Young-diagram inequalities for an SU(4) strip with three sites, one square and one pendant site per cell

For each n ∈ ℤ, the sites aₙ, bₙ and cₙ have four states (colours), P swaps two sites, and

H = Σₙ [P(aₙ, bₙ) + P(aₙ, aₙ₊₁) + P(bₙ, cₙ) + P(bₙ, bₙ₊₁)].

Bound the ground-state energy per cell, e, in exact rationals.

Bounds are rounded outwards (lower ones down, upper ones up), but values after ≈ are rounded to the nearest. The gap and percentages come from the printed bounds.

Averaged over n, let x = ⟨P(aₙ, bₙ)⟩, y = ⟨P(aₙ, aₙ₊₁)⟩, z = ⟨P(bₙ, cₙ)⟩ and u = ⟨P(bₙ, bₙ₊₁)⟩, so that e = x + y + z + u. A block here is two groups of sites, with one coupling inside each and one between them. The sum P(A) of all swaps in a group equals Σ(column − row) over the boxes of its Young diagram, which has at most four rows and is written by row lengths. The swaps across are P(A; B) = P(A ∪ B) − P(A) − P(B), and α⊗β → γ gives the diagrams of A, B and A ∪ B. A block's lowest level, averaged over its images under the lattice's symmetries, is a linear inequality on the means, and a linear program combines these.

Single bonds give x ≥ −1, y ≥ −1, z ≥ −1 and u ≥ −1, so e ≥ −1 − 1 − 1 − 1 = −4. Such blocks of three or four gain nothing in x, y, z and u alone.

Blocks of five sites:
- P(b₁, a₂, c₂, b₃; b₂) is least for [211]⊗[1] → [2111], at −5 + 2 = −3, so x + z + 2u ≥ −3 (the last optimum had −4).
Then e = (1/2)x + (1/2)(x + z + 2u) + y + (1/2)z ≥ −1/2 − 3/2 − 1 − 1/2 = −7/2 = −3.5. An optimal point is x = −1, y = −1, z = −1, u = −1/2. Such blocks of six gain nothing in x, y, z and u alone.

Bring in the uncoupled p = ⟨P(aₙ, bₙ₊₁) + P(bₙ, aₙ₊₁)⟩/2, which must cancel in the end:
- 2P(b₁, a₂; a₁) − P(b₁, a₂) is least for [11]⊗[1] → [111], at 2(−3 + 1) − (−1) = −3, tied with [2]⊗[1] → [21], so 2x + 2y − p ≥ −3.
- P(b₁, a₂, c₂, a₃, b₃; b₂) is least for [221]⊗[1] → [2211], at −5 + 2 = −3, tied with [311]⊗[1] → [3111], so x + z + 2u + p ≥ −3.
Then e = (1/4)(2x + 2y − p) + (1/4)(x + z + 2u) + (1/4)(x + z + 2u + p) + (1/2)y + (1/2)z ≥ −3/4 − 3/4 − 3/4 − 1/2 − 1/2 = −13/4 = −3.25. An optimal point is x = −1/2, y = −1, z = −1, u = −3/4, p = 0.

Bring in the uncoupled q = ⟨P(bₙ, cₙ₊₁) + P(cₙ, bₙ₊₁)⟩/2 and r = ⟨P(aₙ, aₙ₊₂)⟩, which must cancel in the end:
- 2P(b₁, a₂, a₃; a₁, b₂) − P(a₁, b₂) is least for [111]⊗[2] → [2111], at 2(−5 + 3 − 1) − 1 = −7, tied with [21]⊗[11] → [2111] and [21]⊗[2] → [221], so 4x + 2y + 2u + p + 2r ≥ −7.
- 3P(a₁, b₂, a₃; a₂) − P(a₁, b₂, a₃) is least for [111]⊗[1] → [1111], at 3(−6 + 3) − (−3) = −6, tied with [21]⊗[1] → [211] and [3]⊗[1] → [31], so 3x + 6y − 2p − r ≥ −6.
- P(b₁, c₁, a₂, c₂, b₃; b₂) is least for [221]⊗[1] → [2211], at −5 + 2 = −3, tied with [311]⊗[1] → [3111], so x + z + 2u + q ≥ −3.
- 2P(a₁, a₃; a₂) − P(a₁, a₃) is least for [11]⊗[1] → [111], at 2(−3 + 1) − (−1) = −3, tied with [2]⊗[1] → [21], so 4y − r ≥ −3.
- 2P(c₁, b₂; b₁) − P(c₁, b₂) is least for [11]⊗[1] → [111], at 2(−3 + 1) − (−1) = −3, tied with [2]⊗[1] → [21], so 2z + 2u − q ≥ −3.
Then e = (5/68)(4x + 2y + 2u + p + 2r) + (9/68)(3x + 6y − 2p − r) + (13/68)(x + z + 2u + p) + (2/17)(x + z + 2u + q) + (1/68)(4y − r) + (31/68)z + (2/17)(2z + 2u − q) ≥ −35/68 − 27/34 − 39/68 − 6/17 − 3/68 − 31/68 − 6/17 = −105/34 ≈ −3.0882. An optimal point is x = −9/17, y = −16/17, z = −1, u = −21/34, p = −4/17, q = −4/17, r = −13/17.

All two-group blocks of up to six among seven consecutive sites (ordered a₁, b₁, c₁, a₂, …), with 15 unknowns, give e ≥ −248/81 ≈ −3.0617 from 10 inequalities, a separate certificate that is not printed. The uncoupled p, q and r were picked with hindsight, by trying subsets of the means in this program's certificate.

From above, take products of antisymmetrized blocks. A swap is −1 inside one, and between blocks its mean is the chance of equal colours. Periods of 1, 2, 3 and 4 cells were searched.
- Single sites, repeated every two cells: give colour 1 to a₁, c₁, b₂ and colour 2 to b₁, a₂, c₂. Then x = 0, y = 0, z = 0 and u = 0, so e ≤ 0.
- Pairs, repeated every four cells: antisymmetrize a₁a₂ in colours {1, 2}, b₁c₁ in colours {3, 4}, b₂c₂ in colours {3, 4}, a₃a₄ in colours {3, 4}, b₃c₃ in colours {1, 2} and b₄c₄ in colours {1, 2}. Then x = 0, y = (−2×1 + 2×0)/4 = −1/2, z = −1 and u = (2×1/2 + 2×0)/4 = 1/4, so e ≤ −5/4 = −1.25.
- Up to four sites, repeated every four cells: antisymmetrize a₁b₁c₁a₂ in a singlet, b₂c₂b₃c₃ in a singlet and a₃a₄b₄c₄ in a singlet. Then x = (−2×1 + 2×1/4)/4 = −3/8, y = (−2×1 + 2×1/4)/4 = −3/8, z = −1 and u = (3×1/4 − 1)/4 = −1/16, so e ≤ −29/16 = −1.8125.

Numerically, weighted clusters of 8 sites certify e ≥ −2.710 (1 s for the best cluster tried), and a matrix-product state of bond dimension 32 certifies e ≤ −2.202 (14 s). The gap between the rational bounds −248/81 (from all two-group blocks) and −29/16 is 1.25, about 39% of the best upper bound's depth below the infinite-temperature energy of 1.

The matrix-product state has x = −0.733, y = −0.453, z = −0.805, u = −0.212, p = 0.055, q = 0.213 and r = 0.190 (uncertified).

With coupling J on the u bonds, e = x + y + z + Ju. Leaving out the uncoupled pairs, the inequalities above give:

J | optimal x, y, z, u | e ≥
0 to 2 | −1, −1, −1, −1/2 | −3 − (1/2)J
2 to 4 | −1, −1, 0, −1 | −2 − J